Weighted cluster bounds for the Hubbard model on a two-dimensional net with hexagons and two sites per cell at n = 3/4

Spin-½ electrons move on an infinite two-dimensional lattice with sites A and B in each cell. Each cell's bonds, with the far end's cell offset in brackets, are of two types:
  α: A–B, B–A(1,0)
  β: A–A(1,1)
Coordination numbers are 4 for A, and 2 for B.

  H = −Σ_bonds t T_ij + Σ_sites U d_i,

with T_ij = Σ_σ (c†_iσ c_jσ + h.c.), n_i = n_i↑ + n_i↓ and d_i = n_i↑ n_i↓. Here t = 1 and U = 6. There are n = 3/4 electrons per site, or 3/2 per cell, and e is the ground-state energy per site. How well do clusters of 2 to 8 sites, and stars, bound e from below?

Bounds are rounded outwards (lower ones down, upper ones up), and levels are rounded down unless marked “about”. Unless stated otherwise, gaps and percentages come from the printed numbers.

Single bonds. Sharing each site's terms equally among its bonds writes H − μ Σ n_i, with μ = −0.6, as a sum of two-site operators h.
  α, 2 per cell (1 = A, 2 = B): h = −T_12 + 1.5 d_1 + 3 d_2 + 0.15 n_1 + 0.3 n_2. Its covalent and two ionic singlets form [[0.45, −√2, −√2], [−√2, 1.8, 0], [−√2, 0, 3.6]]. With N = 0 to 4 electrons the lowest levels are 0, 0.225 − 0.025√1609 ≥ −0.7779, −0.7813, 2.925 − 0.025√2689 ≥ 1.6286 and 5.4.
  β, 1 per cell (1 = A, 2 = A): h = −T_12 + 1.5(d_1 + d_2) + 0.15(n_1 + n_2). Its covalent and even ionic singlets form [[0.3, −2], [−2, 1.8]]. The levels are 0, −0.85, 1.05 − 0.25√73 ≥ −1.0861, 0.95 and 3.6.
A cell has ⟨Σ n_i⟩ = 1.5, so e ≥ [2 × (−0.7813) − 1.0861 − 0.6 × 1.5]/2 ≥ −1.7744.

Stars. Give each site its own terms, with μ = 1, and half of each of its bonds. Its neighbours then enter through a single orbital 2, with hopping ½√(Σt²).
  A: Σt² = 4 × 1², so h = −T_12 + 6 d_1 − n_1, with lowest levels 0, −0.5 − 0.5√5 ≥ −1.6181, −2.2217, 1.5 − 0.5√29 ≥ −1.1926 and 4 for N = 0 to 4.
  B: Σt² = 2 × 1², so h = −√0.5 T_12 + 6 d_1 − n_1, with lowest levels 0, −0.5 − 0.5√3 ≥ −1.3661, −1.7466, 1.5 − 1.5√3 ≥ −1.0981 and 4 for N = 0 to 4.
So e ≥ [−2.2217 − 1.7466 + 1 × 1.5]/2 ≥ −1.2342.

Upper bounds come from trial states. Uncorrelated sites, filled at random so as to minimize just the on-site terms, have energy 0. A Hartree–Fock state in a doubled cell (local spins up to 0.37, a net spin of 0.12 per site, densities that differ by up to 0.27 on equivalent sites) gives e ≤ −0.7060. Separate strips holding 11/12 of the bonds, in matrix-product states of bond dimension 120, give e ≤ −0.8014. A gap is the distance from a lower bound to −0.8014, relative to the energy 0.8014 gained over the uncorrelated sites.

Anderson's clusters. Averaging a ground state over the lattice's symmetries keeps its energy and gives equivalent terms equal means. So if a cluster operator h has the same total coefficient, for each type of term, as one cell of H − μ Σ n_i, then 2e − 1.5μ = ⟨h⟩, which is at least the lowest level λ of h over all sectors of particle number and Sᶻ. Each bound has its own best μ, and a cluster's means refer to a mixture of the lowest states of h with the right density. The table gives the lower bound on e when each total is shared equally, and when the shares are optimized. Sites are named by position, so B10 is site B of cell (1,0).
row | sites | shape | bonds | largest sector | equal weights | optimized | gap | seconds
(a) | A00 B00 A11 | path | 1α 1β | 9 | −1.6019 | −1.5182 | 89% | <0.1
(b) | A00 B00 A11 B11 | path | 2α 1β | 36 | −1.4072 | −1.4072 | 76% | <0.1
(c) | A00 B00 A10 A11 | path | 2α 1β | 36 | −1.4078 | −1.3657 | 70% | <0.1
(d) | A00 B01 A11 B11 A22 | star | 2α 2β | 100 | −1.2349 | −1.0829 | 35% | 0.2
(e) | A00 B00 A10 A11 B11 A21 | 6-ring | 4α 2β | 400 | −1.1652 | −1.1652 | 45% | 0.2
(f) | A00 A01 B01 A11 B11 A22 | tree | 3α 2β | 400 | −1.1980 | −1.0457 | 30% | 0.6
(g) | A00 B00 B01 A10 A11 B11 A21 | 6-ring, one dangling site | 5α 2β | 1225 | −1.1800 | −1.1445 | 43% | 2
(h) | A00 A01 B01 A11 B11 A21 A22 | tree | 4α 2β | 1225 | −1.1982 | −1.0355 | 29% | 1
(i) | A00 B00 A10 B10 A11 B11 A21 B21 | 6-ring, two dangling sites | 6α 2β | 4900 | −1.1905 | −1.1306 | 41% | 9
(j) | A00 B00 B01 A10 A11 B11 A21 A22 | 6-ring, two dangling sites | 5α 3β | 4900 | −1.1576 | −1.0399 | 30% | 36
With equal weights (g), (h) and (i) each lose to some smaller cluster. Optimized, (d) with 5 sites beats every equal-weight row. At equal size, optimized (f) beats (e) and (h) beats (g) despite having fewer bonds.

Number the sites as listed, from 1. Row (a) has bonds α 12, β 13. Its optimized weights, at μ = 0.8, round to
  h = −2 T_12 − T_13 + 4.86 d_1 + 1.14 d_3 + 6 d_2 − 0.22 n_1 − 0.58 n_3 − 0.8 n_2.
With 0, 1, 2, … electrons the lowest levels are about 0.00, −2.74, −4.236, −4.237, −3.37, 1.79, 8.80. The proved minimum gives e ≥ [−4.2370 + 0.8 × 1.5]/2 = −1.5185. A separate certificate, not shown, has less rounded coefficients, and its own minimum over all particle numbers gives −1.5182.

Row (d) has bonds α 23 34, β 13 35. Its optimized weights, at μ = 0.8, round to
  h = −2(T_23 + T_34)/2 − (T_13 + T_35)/2 + 0.28(d_1 + d_5)/2 + 5.72 d_3 + 6(d_2 + d_4)/2 + 0.06(n_1 + n_5)/2 − 0.86 n_3 − 0.8(n_2 + n_4)/2.
The levels are about 0.00, −2.20, −3.364, −3.369, −3.365, −3.26, −3.10, −2.61, −0.38, 3.18, 8.80. The proved minimum gives e ≥ [−3.3686 + 0.8 × 1.5]/2 = −1.0843. A separate certificate with less rounded coefficients gives −1.0829.

Row (f) has bonds α 23 34 45, β 14 46. Its optimized weights, at μ = 0.7, round to
  h = −0.24 T_23 − 0.98 T_34 − 0.78 T_45 − (T_14 + T_46)/2 + 0.4(d_1 + d_6)/2 + 0.38 d_2 + 5.22 d_4 + 3.87 d_3 + 2.13 d_5 − 0.05(n_1 + n_6)/2 − 0.65 n_4 − 0.45 n_3 − 0.25 n_5.
The levels are about 0.00, −1.93, −2.98, −3.136, −3.142, −3.141, −3.09, −2.93, −2.53, −1.87, 0.08, 3.86, 9.20. The proved minimum gives e ≥ [−3.1419 + 0.7 × 1.5]/2 ≥ −1.0460. A separate certificate with less rounded coefficients gives −1.0457.

Row (h) has bonds α 23 34 45 56, β 14 47. In its certificate, at μ = 0.72, h is the sum over rows of the coefficient times the average of the operators.
operators | equal share | mean at equal shares (uncertified) | optimized coefficient, rounded
T_ij on α bonds, total −2:
  T_23, T_56 | 1/2 | 1.26 | −0.32
  T_34, T_45 | 1/2 | 0.67 | −1.68
d_i on A, total 6:
  d_1, d_7 | 2/5 | 0.02 | 0.53
  d_2, d_6 | 2/5 | 0.08 | 0.55
  d_4 | 1/5 | 0.13 | 4.92
n_i on A, total −0.72:
  n_1, n_7 | 2/5 | 0.53 | −0.07
  n_2, n_6 | 2/5 | 0.89 | −0.02
  n_4 | 1/5 | 0.83 | −0.63
The terms that leave no choice add −(T_14 + T_47)/2 + 6(d_3 + d_5)/2 − 0.72(n_3 + n_5)/2.
The levels are about 0.00, −1.86, −2.89, −3.07, −3.150, −3.151, −3.150, −3.09, −2.90, −2.58, −2.23, −1.57, 0.73, 4.12, 9.12. The proved minimum gives e ≥ [−3.1514 + 0.72 × 1.5]/2 = −1.0357. A separate certificate with less rounded coefficients gives −1.0355. Equal weights let ⟨T_23⟩ exceed ⟨T_34⟩ by 0.59, and the optimum brings both to about 0.88.

Reweighting (h) gains 0.1627, or 41% of its gap at equal weights. By the unrounded bounds of separate runs, reweighting only T_ij gives 41% of that gain, only d_i gives 29% and only n_i gives 14%. Reweighting all but T_ij gives 35%, all but d_i gives 43% and all but n_i gives 85%.

The gap 0.2341 of (h) splits among the terms of H by the difference of their uncertified means:
term | coefficient per site | mean in the bound | in the best trial state | part of the gap
T_ij on α bonds | −1 | 0.87931 | 0.71132 | 0.168
T_ij on β bonds | −0.5 | 0.79977 | 0.58683 | 0.106
d_i on A | 3 | 0.05548 | 0.04909 | −0.019
d_i on B | 3 | 0.02576 | 0.01868 | −0.021

Result: −1.0355 ≤ e ≤ −0.8014, a gap of 29%. The lower bound comes from the separate certificate for row (h). The best mean-field energy found, −0.7060, is too high by 0.0954 to 0.3295.